Bottom of the lowest band, from local energies, in a simple cubic lattice with space group Pm3̄

A particle in the infinite continuum has H = −∇² + V, where

V = −2.5 C₁
C₁ = cos(2x + y) + cos(2x − y) + cyclic

Lengths are in units of a/2π and energies of (2πħ/a)²/2m, for a cube of side a. Reciprocal vectors G = (h, j, l) have integer entries, and |G|² = h² + j² + l². Bound the least energy E₀, which is measured from V's mean. “+ cyclic” adds the two images, under x → y → z → x, of all the terms before it in its sum.

Bounds are rounded outwards (lower ones down, upper ones up). Percentages come from the printed numbers.

Term by term, V ≥ v = −(2.5×6) = −15. To improve on E₀ ≥ −15, write H = (∇ + ∇S)†·(∇ + ∇S) + ε, with S real and periodic. Here ε = V + ∇²S − |∇S|² is the local energy of exp(−S). The first term is nonnegative and annihilates exp(−S), so min ε ≤ E₀ ≤ max ε (Barta).

Build S from C₁. Each symmetrized wave C below has −∇²C = tC, so its coefficient in ∇Cᵢ·∇Cⱼ is that in CᵢCⱼ times (tᵢ + tⱼ − t)/2.

wave | t | size at most
C₁ | 5 | 6
C₂ = cos 2x + cos 2y + cos 2z | 4 | 3
C₃ = cos 2x cos y cos z + cyclic | 6 | 3
C₄ = cos 3x cos y cos 2z + cyclic | 14 | 3
C₅ = cos 4x + cos 4y + cos 4z | 16 | 3
C₆ = cos(4x + 2y) + cos(4x − 2y) + cyclic | 20 | 6

C₁² = 3 + C₂ + 4 C₃ + 4 C₄ + C₅ + (1/2) C₆, so |∇C₁|² = 15 + 3 C₂ + 8 C₃ − 8 C₄ − 3 C₅ − (5/2) C₆

For S = s₁C₁, ε has mean −15 s₁², and its terms include C₁ times −2.5 − 5 s₁.

The coefficient −0.5 would make ∇²S cancel V. Tuned for a term-by-term estimate, S = −0.16 C₁ gives
ε = −0.384 − 1.7 C₁ − 0.0768 C₂ − 0.2048 C₃ + 0.2048 C₄ + 0.0768 C₅ + 0.064 C₆.
The waves add up to at most 12.274 in size, so E₀ ≥ −12.66.

Tuned for the true minimum, S = −0.32 C₁ gives
ε = −1.536 − 0.9 C₁ − 0.3072 C₂ − 0.8192 C₃ + 0.8192 C₄ + 0.3072 C₅ + 0.256 C₆.
Subdivision proves −6.59 ≤ ε ≤ 5.5 everywhere.

Since min ε is concave in S, it can be maximized numerically, and then proved by subdivision. The listed waves join S in order of their terms' sizes in the last ε above. The shortfall is measured from the upper end of −5.429 ≤ E₀ ≤ −5.428, which Ritz's method and a Schur complement give in 693 fully symmetric functions (the ground state is positive, so it has that symmetry).

waves in S | rounded coefficient of C₁ | E₀ ≥ | relative shortfall | time
C₁ | −0.32 | −6.59 | 21% | 95 ms
+ C₃, C₄ | −0.30 | −6.21 | 14% | 0.9 s
+ C₂, C₅, C₆ | −0.25 | −5.85 | 7.8% | 0.5 s
+ 6 more from the previous row's ε | −0.31 | −5.72 | 5.4% | 0.8 s

Add one wave to C₁ and optimize again. C₂ with a rounded coefficient of 0.11 gives E₀ ≥ −6.56 (removing 2.6% of the shortfall), C₃ with −0.12 gives −6.56 (2.6%), C₄ with 0.067 gives −6.31 (24%), C₅ with 0.011 gives −6.40 (16%) and C₆ with 0.018 gives −6.05 (46%).

Second-order perturbation theory gives −2.5²×3/5 ≈ −3.750, which is provably too high, by about 31% of |E₀|.